Barta's bound for the Heisenberg model on a 16-site fragment of the body-centred cubic lattice

For 16 spins 1/2, H = Σ Sᵢ·Sⱼ over 30 bonds: 1–3, 1–5, 1–6, 2–3, 2–4, 2–6, 3–7, 3–8, 3–9, 3–10, 4–8, 4–10, 5–9, 5–11, 6–9, 6–10, 6–11, 6–12, 7–13, 8–13, 8–14, 9–13, 9–15, 9–16, 10–13, 10–14, 10–16, 11–15, 11–16, 12–16. Bound the lowest energy E with total Sᶻ = 0, and the step from E to the lowest energy with Sᶻ = 1.

Bounds are rounded outwards (lower ones down, upper ones up) unless marked “about”. Errors and the step's range come from the printed bounds.

Rotating the sublattice {1,2,7…12} by π about z (Marshall) makes every exchange element −1/2, so E ≥ min Hψ/ψ for any ψ > 0 on the 12,870 configurations with 8 spins down. By Lieb–Mattis the ground state has spin (8 − 8)/2 = 0, so E is its energy. If a counts antiparallel bonds, ψ = 1 has Hψ/ψ = 7.5 − a. As a is at most 30 and averages 30×2×8×8/(16×15) = 16, −22.5 ≤ E ≤ −8.500.

Take ψ = tᵃ with t = 1.22. Exchanging an antiparallel bond's spins adds −½t^(the change in a) to the diagonal energy. The worst configuration at 12 of the 21 values of a:
a | configurations | down spins of the worst | Hψ/ψ
30 | 2 | {1,2,7…12} | −7.5 − ½(6t⁻⁴ + 2t⁻⁵ + 6t⁻⁶ + 6t⁻⁷ + 6t⁻⁸ + 4t⁻¹⁰) ≥ −11.765
25 | 20 | {1,2,5,7,8,9,10,12} | −5 − ½(t⁵ + 2t⁻² + t⁻³ + 5t⁻⁴ + 3t⁻⁵ + 6t⁻⁶ + 2t⁻⁷ + 4t⁻⁸ + t⁻¹⁰) ≥ −10.617
23 | 44 | {1,2,4,9,11,12,13,14} | −4 − ½(2t + 3 + 2t⁻¹ + 4t⁻² + t⁻³ + 6t⁻⁴ + 3t⁻⁵ + 2t⁻⁶) ≥ −11.372
21 | 228 | {1,2,5,8,10,12,13,15} | −3 − ½(2t² + 2t + 3 + 2t⁻¹ + 4t⁻² + 3t⁻³ + 4t⁻⁴ + t⁻⁵) ≥ −11.286
19 | 692 | {2,6,7,8,9,11,12,14} | −2 − ½(t⁶ + t⁵ + t⁴ + 2 + 3t⁻¹ + 6t⁻² + t⁻³ + 4t⁻⁴) ≥ −11.531
17 | 1880 | {2,3,6,7,8,9,11,12} | −1 − ½(2t⁶ + 2t³ + t² + 3 + 3t⁻¹ + 6t⁻²) ≥ −11.603
15 | 2420 | {1,4,5,6,10,11,13,14} | −½(t⁶ + t⁵ + t⁴ + t³ + 4t² + t + 4 + t⁻¹ + t⁻²) ≥ −11.349
14 | 1698 | {1,2,3,6,7,8,11,12} | 0.5 − ½(4t⁶ + 4t² + 4 + 2t⁻¹) ≥ −11.892
13 | 876 | {1,2,5,6,7,11,12,14} | 1 − ½(2t⁶ + t⁵ + t³ + 7t² + t + 1) ≥ −10.876
11 | 156 | {1,2,3,5,6,7,9,12} | 2 − ½(3t⁶ + 2t⁴ + t³ + 5t²) ≥ −9.791
9 | 20 | {1,2,3,4,6,8,10,14} | 3 − ½(2t⁶ + 6t⁴ + t²) ≥ −7.688
6 | 2 | {2,3,4,7,8,10,13,14} | 4.5 − ½(4t⁶ + 2t⁵) ≥ −4.798
The other values of a give at least −11.860, so E ≥ −11.892. Raising t worsens the row a = 14, and lowering it a = 30. Numerically, those values of a hold 1.1% and 16% of the true state's weight.

For comparison, H is the sum of the stars of 2, 3, 4 and 6 bonds around {1,2,7…12}, with the minima −(2 + 2)/4, −(3 + 2)/4, −(4 + 2)/4 and −(6 + 2)/4, so E ≥ −2×1 − 2×1.25 − 2×1.5 − 2×2 = −11.5.

The eigenvector certifies −10.46325 ≤ E ≤ −10.46324. Barta's and Rayleigh's bounds, each optimized, with parameters counted after symmetry and errors relative to that upper end:
  tᵃ (1 parameter): −11.815 (13%) and −10.045 (4.0%)
  a factor per bond (15 parameters, 0.1 s): −11.434 (9.3%) and −10.278 (1.8%)
  + pairs at distance 2 (41 parameters, 0.9 s): −11.050 (5.6%) and −10.358 (1.0%)
  + all pairs (56 parameters, 1 s): −10.940 (4.6%) and −10.402 (0.59%)
Rayleigh's best t is about 1.260, and at its unrounded value Barta's bound is about −13.5.

With 7 spins down, such functions give [−10.606, −10.009]. So by them alone the singlet–triplet gap lies between −10.606 + 10.402 = −0.204 and −10.009 + 10.94 = 0.931, which doesn't even show its sign. That sector's eigenvector certifies [−10.05724, −10.05723], and the two eigenvectors narrow the difference to [0.406, 0.40602].